30 bosons in a double well with attraction: bounds from sums of squares

30 bosons share two modes, with hopping 4 and on-site interaction U = −1. S_z is half the population difference, and a constant is dropped. On the 31 states of S = 15, with [S_x, S_y] = iS_z,
H = −S_z² − 8 S_x.
Bound the lowest eigenvalue E.

Bounds are rounded outwards (lower ones down, upper ones up). Gaps and percentages come from the printed numbers, unless stated otherwise.

A coherent state along the unit vector n has ⟨S_x²⟩ = 217.5 n_x² + 7.5, so ⟨H⟩ = −217.5 n_z² − 120 n_x − 7.5. At n = (0.276, 0, √0.923824), E ≤ −241.5517. At the unrounded minimum the curvatures of ⟨H⟩/S are 26.793 and 29.000, so harmonic fluctuations would lower its −241.55172 by (√29.000 − √26.793)²/4, to −241.56264 (uncertified). With m the projection on the unrounded best n, the states m = 14 and 13 lie 27.9 and 54.0 above m = 15, and |⟨15|H|13⟩| ≈ 0.794. Mixing m ≥ 13 gives E ≤ −241.56341 and m ≥ 11 gives E ≤ −241.56349.

Berezin–Lieb. H is an integral over coherent-state projectors, which resolve the identity, of a function found by S_x → 16 n_x and S_x² → 16·16.5 n_x² − 8. So E is at least that function's minimum on the sphere. The function is −264 n_z² − 128 n_x + 8. Adding 264 (n² − 1) and completing squares, E ≥ 8 − 264 − 64²/264 ≥ −271.5152.

Real squares. Adding 1 times the Casimir S_x² + S_y² + S_z² = 240 gives H + 240 = S_x² + S_y² − 8 S_x. Completing each square, E ≥ −240 − 4² ≥ −256.0000. Equality would need the sharp values S_x = 4 and S_y = 0, against ΔS_y ΔS_z ≥ |⟨S_x⟩|/2 = 2.

Complex squares are positive too, and bring in the commutators:
A = 1.00008 S_x − 3.99555, A†A = 1.0001600064 S_x² − 7.991739288 S_x + 15.9644198025,
B = 0.00008 S_z − 0.0089 iS_y, B†B = 0.00007921 S_y² + 0.0000000064 S_z² − 0.000000712 S_x.
With 1.00008 times the Casimir,
H + 240.0192 = 1.00008 S_x² + 1.00008 S_y² + 0.00008 S_z² − 8 S_x = A†A/1.00008 + B†B/0.00008 + r S_y² − 3.99555²/1.00008,
where r = 1.00008 − 0.0089²/0.00008 ≈ 0.010 > 0. So E ≥ −240.0192 − 3.99555²/1.00008 ≥ −255.9824.

Diagonalization gives E ≤ −241.563492, which is about 0.0118 below the best coherent state's −241.55172. Gaps are shares of that 0.0118. The ground state's unrounded moments give ⟨A†A/1.00008⟩ ≈ 7.2, ⟨B†B/0.00008⟩ ≈ 7.1 and ⟨r S_y²⟩ ≈ 0.072. The harmonic estimate is too high by 7.2%. The best sums of squares of polynomials of degree d in the spin give these bounds, beside the (uncertified) moments of their dual solutions. Each row has its own certificate, which isn't printed, so d = 1 can beat the rounded squares above.
d | operators | E ≥ | gap | ⟨S_x²⟩ | ⟨S_y²⟩ | ⟨S_z²⟩ | ⟨S_x⟩ | time
1 | 4 | −255.982165 | 122192% | 15.96 | 0.02 | 224.02 | 4.00 | 30 ms
2 | 9 | −241.568095 | 39% | 24.48 | 7.12 | 208.40 | 4.15 | 70 ms
3 | 16 | −241.563496 | 0.034% | 24.39 | 7.20 | 208.41 | 4.14 | 0.2 s
4 | 25 | −241.563493 | 0.0085% | 24.39 | 7.20 | 208.41 | 4.14 | 0.5 s
exact | – | −241.563493 | – | 24.39 | 7.20 | 208.41 | 4.14 | –

For other spins, with the linear terms multiplied by S/15, the energy, that scale and each method's gap are below. The row S = 15 uses the figures above, and the others unrounded ones.
S | E ≤ | scale | Berezin–Lieb | real squares | d = 1 | d = 2
7/2 | −13.2765 | 0.0103 | 75563% | 32578% | 32438% | 84%
15/2 | −60.5428 | 0.00713 | 217210% | 101096% | 100863% | 87%
15 | −241.5634 | 0.0118 | 253828% | 122343% | 122192% | 39%
30 | −965.1062 | 0.0215 | 274019% | 134472% | 134386% | 19%
60 | −3858.1923 | 0.0411 | 283991% | 140644% | 140598% | 9.1%